Six neutrons in the 0j15/2 shell with a delta force: bounds on the lowest I = 25 level

Six neutrons occupy one j = 15/2 orbit, a finite basis of 16 states. In MeV,
H = −2 n₀ − 0.49 n₂ − 0.27 n₄ − 0.18 n₆ − 0.13 n₈ − 0.09 n₁₀ − 0.06 n₁₂ − 0.04 n₁₄,
where n_J counts the pairs of angular momentum J = 0, 2, …, 14. The pair energies are those of an attractive contact force, scaled and rounded. Bound E, the lowest of the two levels with total spin I = 25.

Bounds are rounded outwards (lower ones down, upper ones up), and the certificate's collected terms down. Gaps and percentages come from the printed numbers.

⟨H⟩ depends only on the mean n_J ≥ 0, so minimizing it under any conditions that every state obeys bounds E from below. There are 6·5/2 = 15 pairs, so E ≥ 15·(−2) = −30. Written as a sum over pairs, I² fixes X = 6 n₂ + 20 n₄ + 42 n₆ + 72 n₈ + 110 n₁₀ + 156 n₁₂ + 210 n₁₄ at I(I + 1) + 6·4·j(j + 1) = 650 + 1530 = 2180. These sum rules give −9.66, at n₀ = 97/21 and n₁₄ = 218/21.

The square of the rank-k multipole operator (k = 2, …, 15) can't be negative. Recoupled into pairs, it is G_k = 6 + 2 Σ R_k(J) n_J ≥ 0, with R_k(J) = −16{15/2 15/2 J; 15/2 15/2 k} (a 6j symbol). With v particles unpaired (the seniority), the quasi-spin Casimir gives n₀ = (6 − v)(12 − v)/32. Only v = 6 occurs here, so n₀ = 0.

Of these 15 inequalities the minimum violates eight. Each step imposes the violated one that raises the bound most. Only the closest runners-up are named, and bounds come from the unrounded minima.
1. Imposing n₀ ≤ 0 gives E ≥ −2.74, at n₂ ≈ 4.755 and n₁₄ ≈ 10.245. In its place, G₃ (which was −9.1) would give −5.15, G₇ (which was −6.8) would give −5.61 and G₅ (which was −12) would give −6.53.
2. G₃ = 6 − (881790 n₀ + 642694 n₂ + 194470 n₄ − 236642 n₆ − 400722 n₈ − 164970 n₁₀ + 294294 n₁₂ + 248430 n₁₄)/440895 is −6.70 there. Imposing G₃ ≥ 0 gives E ≥ −2.05, at n₂ ≈ 2.57, n₈ ≈ 3.23 and n₁₄ ≈ 9.20. In its place, G₅ (which was −6.6) would give −2.33 and G₁₅ (which was −0.53) would give −2.62.
3. G₅ = 6 − (25194 n₀ + 9386 n₂ − 8758 n₄ − 7462 n₆ + 6738 n₈ + 4914 n₁₀ − 9438 n₁₂ + 11154 n₁₄)/12597 is −5.79 there. Imposing G₅ ≥ 0 gives E ≥ −1.81, at n₂ ≈ 1.52, n₆ ≈ 3.57, n₁₂ ≈ 1.10 and n₁₄ ≈ 8.81. In its place, G₄ (which was −0.75) would give −2.03.
4. G₄ = 6 + (529074 n₀ + 297882 n₂ − 57214 n₄ − 233478 n₆ − 82278 n₈ + 179010 n₁₀ + 85722 n₁₂ − 248430 n₁₄)/264537 is −3.4 there. Imposing G₄ ≥ 0 gives E ≥ −1.77, at n₂ ≈ 1.67, n₆ ≈ 1.36, n₈ ≈ 1.86, n₁₂ ≈ 2.69 and n₁₄ ≈ 7.43.
Now all 15 hold. For a certificate, subtract the conditions with rounded multipliers, collect terms, and give all 15 pairs the lowest coefficient:
H ≥ H − 1.4 (−n₀) − 0.102 G₃ − 0.0475 G₅ − 0.0134 G₄ − 0.00193 (X − 2180)
≥ 3.2300 − 0.3278 n₀ − 0.3326 n₂ − 0.2938 n₄ − 0.3322 n₆ − 0.3321 n₈ − 0.3311 n₁₀ − 0.3330 n₁₂ − 0.3332 n₁₄
≥ 3.2300 − 15·0.3332 ≥ −1.77.
Leaving out one group at a time, the linear program falls to −3.50 without seniority, to −2.74 without the odd-rank G_k and to −1.81 without the even-rank G_k.

Trial states in this sector bound E from above. The best I = 25 vector in 7 determinants (9 ms), with n_J ≈ 0, 0.15, 0.83, 0.92, 1.35, 2.30, 3.93, 5.53, gives E ≤ −1.29. (A state of greatest G₂ does as well, to two decimals.) The best vector's excess of 0.48 MeV over −1.77 comes from the certificate's terms (multiplier times value in the unrounded state), led by 0.102·2.26 for G₃ (48%), 0.0475·3.45 for G₅ (34%), 0.0394·0.825 for n₄ (7%) and 0.0134·2.39 for G₄ (7%). The other 4% is rounding and smaller terms.

For O of the form a†a†a† (T1) or a†a†a (T2), the three-body terms of O†O + OO† ≥ 0 cancel, which leaves 40 matrix conditions on the n_J, of size ≤ 8. Step 4 violates 13, above all T2 at rank 7/2. That one implies 45 n₀ + 33 n₂ + 49 n₄ + 8 n₆ − 8 n₈ + 117 n₁₀ + n₁₂ − 36 n₁₄ ≥ 0, where step 4 has −214, and this cut alone gives −1.76. With all 40, a minimum (uncertified) has n_J ≈ 0, 0.98, 0.38, 0.94, 1.24, 1.83, 3.42, 6.20.
conditions | E ≥ | gap | time
sum rules | −9.66 | 427% | <1 ms
linear program | −1.77 | 24% | 1 ms
+ T1 | −1.76 | 24% | 30 ms
+ T2 | −1.54 | 13% | 60 ms
Gaps to the upper bound are shares of the 1.96 MeV spread of the pair energies. So −1.54 ≤ E ≤ −1.29 MeV, with the lower bound from the T2 row, whose own certificate isn't printed.

Nearby spins have these numbers of levels, two lower bounds and upper bound.
I | levels | linear program | + T1, T2 | E ≤
21 | 6 | −2.83 | −2.61 | −2.37
22 | 6 | −2.74 | −2.53 | −2.36
23 | 3 | −1.96 | −1.72 | −1.54
24 | 4 | −2.56 | −2.35 | −2.29
25 | 2 | −1.77 | −1.54 | −1.29
26 | 2 | −1.67 | −1.44 | −1.37
27 | 1 | −1.56 | −1.34 | −1.10
28 | 1 | −1.46 | −1.24 | −1.11
A further trial vector, of unrestricted spin, puts the ground state at or below −5.99. Run on all 30 possible spins, listed or not, the linear program proves that it has I = 0, the least bound among the rest being −4.69 at I = 2.